Bottom of the lowest band, from local energies, in a tetragonal lattice with space group P4₂/nmc

A particle in the infinite continuum has H = −∇² + V, where

V = 0.6 C₁ − 0.4 C₂
C₁ = sin x sin z − sin y sin z
C₂ = sin x sin 2z + sin y sin 2z

The coordinates are the phases bᵢ·r of the cell's reciprocal basis, so ∇² = ∂x² + ∂y² + 0.75∂z², with energies in units of ħ²b₁²/2m. Reciprocal vectors G = (h, j, l) have integer entries, and |G|² = h² + j² + 0.75l². Bound the least energy E₀, which is measured from V's mean.

Bounds are rounded outwards (lower ones down, upper ones up). Percentages come from the printed numbers.

Term by term V ≥ −(0.6×2 + 0.4×2) = −2, and subdividing the cell proves V ≥ v = −1.21. To improve on E₀ ≥ −1.21, write H = (∇ + ∇S)†·(∇ + ∇S) + ε, with S real and periodic. Here ε = V + ∇²S − |∇S|² is the local energy of exp(−S). The first term is nonnegative and annihilates exp(−S), so min ε ≤ E₀ ≤ max ε (Barta).

Build S from C₁ and C₂. Each symmetrized wave C below has −∇²C = tC, so its coefficient in ∇Cᵢ·∇Cⱼ is that in CᵢCⱼ times (tᵢ + tⱼ − t)/2.

wave | t | size at most
C₁ | 1.75 | 2
C₂ | 4 | 2
C₃ = sin x sin y | 2 | 1
C₄ = cos 2z | 3 | 1
C₅ = cos 2x + cos 2y | 4 | 2
C₆ = cos 2x cos z − cos 2y cos z | 4.75 | 2
C₇ = sin x sin y cos 2z | 5 | 1
C₈ = cos 2x cos 2z + cos 2y cos 2z | 7 | 2
C₉ = cos 2x cos 3z − cos 2y cos 3z | 10.75 | 2
C₁₀ = cos 4z | 12 | 1
C₁₁ = sin x sin y cos 4z | 14 | 1
C₁₂ = cos 2x cos 4z + cos 2y cos 4z | 16 | 2

C₁² = 1/2 − C₃ − (1/2) C₄ − (1/4) C₅ + C₇ + (1/4) C₈, so |∇C₁|² = 7/8 − (3/4) C₃ − (1/8) C₄ + (1/16) C₅ − (3/4) C₇ − (7/16) C₈
C₁C₂ = −(1/4) C₆ + (1/4) C₉, so ∇C₁·∇C₂ = −(1/8) C₆ − (5/8) C₉
C₂² = 1/2 + C₃ − (1/4) C₅ − (1/2) C₁₀ − C₁₁ + (1/4) C₁₂, so |∇C₂|² = 2 + 3 C₃ − (1/2) C₅ + C₁₀ + 3 C₁₁ − C₁₂

For S = s₁C₁ + s₂C₂, ε has mean −0.875 s₁² − 2 s₂², and its terms include C₁ times 0.6 − 1.75 s₁ and C₂ times −0.4 − 4 s₂.

The coefficients 12/35 and −0.1 would make ∇²S cancel V. Tuned for a term-by-term estimate, S = 0.34 C₁ − 0.1 C₂ gives
ε = −0.12115 + 0.005 C₁ + 0.0567 C₃ + 0.01445 C₄ − 0.002225 C₅ − 0.0085 C₆ + 0.0867 C₇ + 0.050575 C₈ − 0.0425 C₉ − 0.01 C₁₀ − 0.03 C₁₁ + 0.01 C₁₂.
The waves add up to at most 0.4355 in size, so E₀ ≥ −0.557.

Tuned for the true minimum, S = 0.29 C₁ − 0.081 C₂ gives
ε = −0.0867095 + 0.0925 C₁ − 0.076 C₂ + 0.043392 C₃ + 0.0105125 C₄ − 0.00197575 C₅ − 0.0058725 C₆ + 0.063075 C₇ + 0.03679375 C₈ − 0.0293625 C₉ − 0.006561 C₁₀ − 0.019683 C₁₁ + 0.006561 C₁₂.
At (π/2, 3π/2, 0), ε ≈ −0.252, and subdivision proves −0.287 ≤ ε ≤ 0.19 everywhere.

Since min ε is concave in S, it can be maximized numerically, and then proved by subdivision. The listed waves join S in order of their terms' sizes in the last ε above. The shortfall is measured from the upper end of −0.122651 ≤ E₀ ≤ −0.122650, which Ritz's method and a Schur complement give in 650 fully symmetric functions (the ground state is positive, so it has that symmetry).

waves in S | rounded coefficients of C₁, C₂ | E₀ ≥ | relative shortfall | time
C₁ and C₂ | 0.28, −0.081 | −0.287 | 134% | 59 ms
+ C₇, C₈ | 0.32, −0.086 | −0.200 | 63% | 0.6 s
+ C₃, C₉, C₁₁ | 0.34, −0.096 | −0.151 | 23% | 3.3 s
+ C₄, C₅, C₆, C₁₀, C₁₂ | 0.34, −0.097 | −0.141 | 15% | 0.7 s
+ 12 more from the previous row's ε | 0.34, −0.098 | −0.1261 | 2.8% | 1.1 s
+ 24 more from the previous row's ε | 0.34, −0.098 | −0.12301 | 0.29% | 1.9 s

The dual of the first row minimizes the energy over densities subject only to the uncertainty relation ⟨−∇²⟩ ≥ (49/64) ⟨C₁⟩²/⟨7/8 − (3/4) C₃ − (1/8) C₄ + (1/16) C₅ − (3/4) C₇ − (7/16) C₈⟩ and those for other mixtures of C₁ and C₂. These means are uncertified:

mean of | relaxed density | ground state
C₁ | −0.82 | −0.35
C₂ | 0 | 0.087
−∇² | 0.20 | 0.12

Second-order perturbation theory gives −0.6²×(1/2)/1.75 − 0.4²×(1/2)/4 ≈ −0.12286, which is provably too low, by about 0.17% of |E₀|.